Gap between bands 1 and 2 of a Dirac cone in a hexagonal superlattice with plane group p3

In the infinite plane, H = σ·p + U + mσz with p = −i∇ and

U = 0.3 C₁ + 0.2 C₂
m = 0.3 + 0.3 C₃
C₁ = sin x − sin y − sin(x − y)
C₂ = sin(2x − y) − sin(x − 2y) − sin(x + y)
C₃ = cos 2x + cos 2y + cos(2x − 2y)

The coordinates are the phases of the reciprocal basis vectors b₁ and b₂, the second anticlockwise of the first, and energies are in units of ħ|b₁| times the cone's velocity. Reciprocal vectors G = (h, j) have integer entries, and |G|² = h² + hj + j². Number the bands in order as …, −1, 1, …, continuing from the bare cones. Bound Δ = min E₂(k) − max E₁(k).

Bounds, including those on ‖W‖ and |k| below, are rounded outwards (lower ones down, upper ones up). Percentages and bounds on Δ come from the printed numbers.

Subdivision bounds the two entries of W = U + mσz: −0.93 ≤ 0.3 + 0.3 C₁ + 0.2 C₂ + 0.3 C₃ ≤ 1.42 and −1.42 ≤ −0.3 + 0.3 C₁ + 0.2 C₂ − 0.3 C₃ ≤ 0.93. So ‖W‖ ≤ 1.42.

H has no lowest level, so a truncated matrix A gives no bound by itself. In the window |E| < 0.85, and for |k| ≤ 0.578, an omitted wave keeps a margin d = |G| − 0.578 − 1.42 − 0.85. If every d is positive, the omitted block of H − E has an inverse between ±1/d, even while W is being switched on. So by the Schur complement, with N states kept, bands 1 and 2 lie between levels N/2 + 1 and N/2 + 2 of A − R and the same levels of A + R, where R = Σ W|p⟩⟨p|W/d over the omitted states. A bound counts only if it falls inside the window. Where a coarse search puts the edges:

states | least d | E₁ at K′, in A | certified | E₂ at K′, in A | certified
14 | (√3 − 0.578) − 2.27 ≈ −1.12 | 0.4526 | no bound | 0.5735 | no bound
38 | (√7 − 0.578) − 2.27 ≈ −0.20 | 0.3469 | no bound | 0.5201 | no bound
86 | (√13 − 0.578) − 2.27 ≈ 0.76 | 0.3438 | [0.336, 0.351] | 0.5125 | [0.505, 0.519]
170 | (√25 − 0.578) − 2.27 ≈ 2.15 | 0.34361 | [0.34356, 0.34367] | 0.51225 | [0.51219, 0.51230]

In A, E₁ is too high with 14, 38 or 86 states, and E₂ is too high with 14, 38 or 86 states. The lattice's symmetries, with the spin turned to match, leave 1/3 of the zone, a polygon with corners Γ = (0, 0), M′ = (1/2, −1/2), M = (0, 1/2), K′ = (2/3, −1/3) and K = (1/3, 1/3).

k | bare cones | E₁ | E₂
Γ | 0, 1.00 | [0.145, 0.146] | [0.733, 0.734]
M′ | 0.50, 0.50 | [0.313, 0.314] | [0.526, 0.527]
K | 0.58, 0.58 | [0.312, 0.313] | [0.591, 0.593]
K′ | 0.58, 0.58 | [0.343, 0.344] | [0.512, 0.513]

A is affine in k. On a triangle, the top Ritz value of A + R in the centre's states up to band 1 is convex, and so greatest at a corner. Six triangles give E₁ ≤ 0.394:

corners | top Ritz value there
Γ, M, K | 0.191, 0.350, 0.382
Γ, (1/3, −1/6), (1/6, 1/6) | 0.150, 0.257, 0.253
Γ, M′, (1/3, −1/6) | 0.158, 0.377, 0.252
(1/6, 1/6), (1/3, −1/6), K | 0.248, 0.273, 0.382
(1/3, −1/6), M′, K′ | 0.279, 0.337, 0.376
(1/3, −1/6), K′, K | 0.281, 0.394, 0.381

For E₂, add to A − R a large multiple of the projector on the centre's states up to band 1. By its rank, the least eigenvalue is still at most the level that bounds E₂. That is concave, and so least at a corner. Six triangles give E₂ ≥ 0.461:

corners | least eigenvalue there
Γ, M, K | 0.648, 0.486, 0.514
Γ, (1/3, −1/6), (1/6, 1/6) | 0.722, 0.578, 0.589
Γ, M′, (1/3, −1/6) | 0.705, 0.462, 0.585
(1/6, 1/6), (1/3, −1/6), K | 0.599, 0.552, 0.513
(1/3, −1/6), M′, K′ | 0.561, 0.497, 0.483
(1/3, −1/6), K′, K | 0.557, 0.461, 0.490

Conversely, E₁ ≥ 0.34356 at K′ and E₂ ≤ 0.51230 there too, so Δ ≤ 0.16874. The slack is the distance to that, as a share of its size. Now bisect the worst cell repeatedly, each half keeping its parent's bound if that is better.

triangles | max E₁ ≤ | min E₂ ≥ | Δ ≥ | slack | time
6 + 6 | 0.394 | 0.461 | 0.067 | 60% | 0.6 s
24 + 24 | 0.350 | 0.504 | 0.154 | 8.7% | 2.8 s
100 + 100 | 0.34367 | 0.51219 | 0.16852 | 0.13% | 12 s

So 0.16852 ≤ Δ ≤ 0.16874. Discarding the cells whose bounds rule them out puts the maximum within 0.037 of K′ and the minimum within 0.15 of K′, up to symmetry.